Closed-walk bounds for the Γ-matrix Kitaev model on a bond-depleted square lattice, K = (3, 3, 1, 3)

Spins 3/2, each with five anticommuting Hermitian matrices Γ that square to 1, sit on an infinite square lattice with 1/6 of its bonds removed. Its 2D cell has six sites (A1, A2, B1, B2, C1, C2), and B2(1,0) is B2 shifted by (1,0) cells. Each cell's ten bonds form four symmetry classes:
class 1, K₁ = 3: B1–B2, B1–B2(1,0) (making chains)
class 2, K₂ = 3: A1–C2, A1–C2(1,0), A2–C1, A2–C1(−1,0) (making chains)
class 3, K₃ = 1: A1–C1, A2–C2 (making dimers)
class 4, K₄ = 3: A1–B1, A2–B2(0,−1) (making dimers)
A site uses a different Γ for each of its bonds in H = Σ K ΓᵢΓⱼ. Bound the ground-state energy per site, e, without assuming a flux sector.

Bounds are rounded outwards (lower ones down, upper ones up). Gaps come from the printed bounds.

Kitaev's mapping turns H into free Majorana fermions with conserved bond signs uᵢⱼ = −uⱼᵢ = ±1. For the best signs, e = −⟨|ε|⟩/2, averaged over the eigenvalues ε of Mᵢⱼ = iKuᵢⱼ. Row sums show |ε| ≤ 10. The moments μₙ = ⟨εⁿ⟩ count closed walks, and odd loops cancel against their reverses. Let w₁, w₂, w₃, w₄, w₅, w₆ be the mean product of iu around these loops, from −1 (π flux) to 1:
w₁: A1–C1–A2–C2, two squares a cell
w₂: A1–B1–B2(1,0)–B1(1,0)–A1(1,0)–C2(1,0), two hexagons a cell
w₃: A1–C2–A2–C1–A2(1,0)–C2(1,0), two hexagons a cell
w₄: A1–B1–B2(1,0)–B1(1,0)–A1(1,0)–C2(1,0)–A2(1,0)–C1, four octagons a cell
w₅: A1–B1–B2(1,0)–B1(1,0)–A1(1,0)–C1(1,0)–A2(1,0)–C1, two octagons a cell
w₆: A1–C2–A2–C1–A2(1,0)–C1(1,0)–A1(1,0)–C2(1,0), two octagons a cell
With ΣK² = 28 at A1, 27 at B1 and 19 at C1,
  μ₂ = 74/3
  μ₄ = 3098/3 + 24w₁
  μ₆ = 150554/3 + 2664w₁ + 2916w₂ + 324w₃
  μ₈ = 7891994/3 + 223056w₁ + 396576w₂ + 44928w₃ + 7776w₄ + 3888w₅ + 3888w₆

Cauchy–Schwarz gives e ≥ −√μ₂/2 ≥ −2.4833. An even polynomial that touches t = |ε| from above at 3 and 7 uses more:
  53361 + 9223t² − 137t⁴ + t⁶ − 42000t = (t − 3)²(t − 7)²(121 + 20t + t²) ≥ 0.
Averaging gives 42000⟨|ε|⟩ ≤ 189571 − 624w₁ + 2916w₂ + 324w₃, which is at most 193435, at w₁ = −1, w₂ = 1 and w₃ = 1. So e ≥ −38687/16800 > −2.3028.

For a trial sector, take u = 1 along each bond as listed, but −1 on B1–B2, A1–C2 and A2–C1(−1,0), repeated in every cell. Then w₁ = −1, w₂ = 1, w₃ = 1, w₄ = −1, w₅ = 1 and w₆ = −1, and this sector has μ₄ = 3026/3 and μ₆ = 152282/3. Hölder's inequality gives e ≤ −√(μ₂³/μ₄)/2 ≤ −1.9286, and polynomials under |ε| of degree 8, 12 and 60 give −2.1372, −2.1885 and −2.2205. An uncertified band sum is −2.2233.

Any even polynomial above |ε| on [0, 10] bounds e from below once every loop is given its worst flux. A linear program picks one of each degree, and Sturm's theorem checks it. The last two columns describe the uncertified optimum, and like the gap they use the loop relations.
degree | loop types | e ≥ | with loop relations | relative gap to −2.2205 | touches at t | w₁, w₂, w₃, w₄
2 | 0 | −2.4833 | −2.4833 | 12% | 5.0 | –
4 | 1 | −2.3842 | −2.3842 | 7.4% | 4.4, 10.0 | −1
6 | 3 | −2.2983 | −2.2983 | 3.5% | 3.3, 7.3 | −1, 1, 1
8 | 6 | −2.2862 | −2.2855 | 2.9% | 3.1, 7.0, 10.0 | −1, 1, 1, −1
10 | 13 | −2.2683 | −2.2635 | 1.9% | 2.4, 5.5, 8.0 | −1, 1, 1, −1
12 | 36 | −2.2665 | −2.2594 | 1.8% | 2.2, 5.2, 7.8, 10.0 | −1, 1, 1, −1
14 | 102 | −2.2641 | −2.2477 | 1.2% | 1.7, 4.2, 6.5, 8.1 | −1, 1, 1, −1
Loops of types 1 and 4 merge into one of type 5, whose sign is their product. That relation requires −w₁ − w₄ − w₅ ≤ 1. Without the relations, the optimum at degree 8 has w₁ = −1, w₄ = −1 and w₅ = −1, which makes the left side 3.

The best lower bound is the table's entry for degree 14 with loop relations, from a separate polynomial that isn't printed. So −2.2477 ≤ e ≤ −2.2205. At degree 14 with the loop relations, w₂ ≤ 0.1 would force e ≥ −2.2202, so over 55% of those hexagons have zero flux. The 0.0272 between the bounds is too wide for this energy argument to fix the sign of w₁ or w₃. Only w₁, w₂ and w₃ were tested in this way.